The transverse-field Ising model on an 11-site fragment of the triangular lattice, at Γ = 1

With Pauli matrices on 11 sites, H = C − Γ Σ Xᵢ and C = Σ J ZᵢZⱼ over 14 bonds:
J = 2 on 1–3, 2–5, 3–4, 7–10, 8–11
J = 1 on 2–4, 6–7, 6–8, 8–9, 9–11
J = −1 on 3–6, 4–5, 4–6, 7–8
Bound the lowest energy E₀.

Bounds are rounded outwards (lower ones down, upper ones up), and the values g(b) are rounded down before they are summed. Errors come from the printed bounds.

C is least, −15, in 8 configurations, such as {2,3,7,8} down, which frustrates 3–6, 9–11. So −15 − 11×1 = −26 ≤ E₀ ≤ −15. Give each site half of its bonds' energy, of size at most ½Σ|J|. Xᵢ anticommutes with that, so E₀ ≥ −3×√(1² + 1²) − 3×√(1² + 1.5²) − 2×√(1² + 2²) − 3×√(1² + 2.5²) ≥ −22.201. That ignores frustration. Sharing out only 0.75C, and bounding the rest by C's minimum, E₀ ≥ −0.25×15 − 3×√(1² + 0.75²) − 3×√(1² + 1.125²) − 2×√(1² + 1.5²) − 3×√(1² + 1.875²) ≥ −21.997.

No off-diagonal element is positive, so E₀ ≥ min Hψ/ψ over configurations, for any ψ > 0 (Barta). Take ψ = r^(C/2) with r = 0.703. If flipping site i raises C by 2bᵢ, then Hψ/ψ = Σ g(bᵢ) with g(b) = −b/2 − 0.703ᵇ, which is at least −2.672 at b = 5, −2.245 at 4, −1.848 at 3, −1.495 at 2, −1.203 at 1, −1 at 0, −0.923 at −1, −1.024 at −2, −1.379 at −3, −2.095 at −4, −3.325 at −5. The worst configuration at each value of C:
C | configurations | down spins of the worst | Hψ/ψ
−15 | 8 | {2,3,7,8} | 2g(5) + g(4) + 3g(3) + 3g(2) + g(1) + g(0) ≥ −19.821
−13 | 8 | {2,3,6,9,10} | g(5) + g(4) + 3g(3) + 4g(2) + g(1) + g(−1) ≥ −18.567
−11 | 50 | {1,2,3,7,8} | 2g(5) + g(4) + 2g(3) + 2g(2) + g(1) + g(0) + g(−1) + g(−2) ≥ −18.425
−9 | 72 | {2,3,6,10} | g(5) + g(4) + 3g(3) + 3g(2) + g(−1) + g(−2) + g(−3) ≥ −18.272
−7 | 128 | {2,3,8} | g(5) + 4g(3) + g(2) + g(1) + 2g(0) + g(−2) + g(−4) ≥ −17.881
−5 | 228 | {2,3,7} | g(5) + 3g(3) + 3g(2) + g(0) + g(−2) + g(−3) + g(−5) ≥ −19.429
−3 | 226 | {1,2,7} | 2g(3) + 4g(2) + 2g(1) + g(−2) + g(−3) + g(−5) ≥ −17.81
−1 | 316 | {1,2,3,4,7,8} | g(5) + g(4) + g(2) + 3g(1) + 2g(0) + g(−2) + 2g(−5) ≥ −19.695
1 | 296 | {5,6,9,10} | g(4) + 2g(2) + 3g(1) + g(0) + g(−1) + g(−2) + 2g(−5) ≥ −18.441
3 | 224 | {5,6,7,8} | g(3) + 2g(2) + 3g(1) + g(0) + g(−2) + g(−4) + 2g(−5) ≥ −19.216
5 | 230 | {1,3,4,5,7} | 2g(3) + 2g(2) + g(−1) + 3g(−2) + g(−3) + 2g(−5) ≥ −18.71
7 | 112 | {1,2,3,4,8} | g(3) + 3g(1) + g(0) + 3g(−2) + g(−4) + 2g(−5) ≥ −18.274
9 | 80 | {1,2,3,4,7} | 2g(2) + 2g(1) + 3g(−2) + g(−3) + 3g(−5) ≥ −19.822
11 | 52 | {1,3,4,7} | 2g(2) + g(−1) + 3g(−2) + 3g(−3) + 2g(−5) ≥ −17.772
13 | 6 | {1,2,3,4,7,10} | 2g(1) + 5g(−2) + g(−3) + 3g(−5) ≥ −18.88
15 | 12 | {1,3,4,7,10} | g(−1) + 5g(−2) + 3g(−3) + 2g(−5) ≥ −16.83
So Barta's bound is E₀ ≥ −19.822.

The eigenvector certifies −18.07198 ≤ E₀ ≤ −18.07197. It has mean X ≈ 0.49, and weight ≈ 0.57 on the 8 minima of C. Optimized Barta and Rayleigh bounds, with sizes counted after symmetry, and errors from that upper end relative to the 3.07197 that it gains below −15:
  log ψ ∝ C (1 parameter): −19.816 (57%) and −17.613 (15%)
  a weight per bond (14 parameters, 0.2 s): −18.913 (27%) and −17.789 (9.2%)
  + ZᵢZⱼ at distance 2 (30 parameters, 0.9 s): −18.402 (11%) and −18.021 (1.7%)
  + all ZᵢZⱼ (55 parameters, 0.8 s): −18.276 (6.6%) and −18.044 (0.91%)
  + any function of each bᵢ (65 parameters, 2 s): −18.176 (3.4%) and −18.057 (0.49%)
Minimizing ⟨H⟩ subject only to ⟨O†O⟩ ≥ 0 needs no enumeration. It gives −18.677 (20%; 176 moments) with O spanned by 1 and single Paulis, −18.588 (17%; 365 moments) with bond ZZ too and −18.095 (0.75%; 2213 moments, 4 s) with all bond strings.

The two simple lower bounds at other fields, each retuned, with wC shared out among the sites and the rest bounded by C's minimum:
Γ | w | anticommutation ≥ | r | Barta ≥ | E₀ ≤
0.25 | 0.2 | −16.76 | 0.523 | −15.74 | −15.37
3 | 1 | −38.48 | 0.856 | −37.19 | −35.41
10 | 1 | −111.81 | 0.9516 | −111.35 | −110.72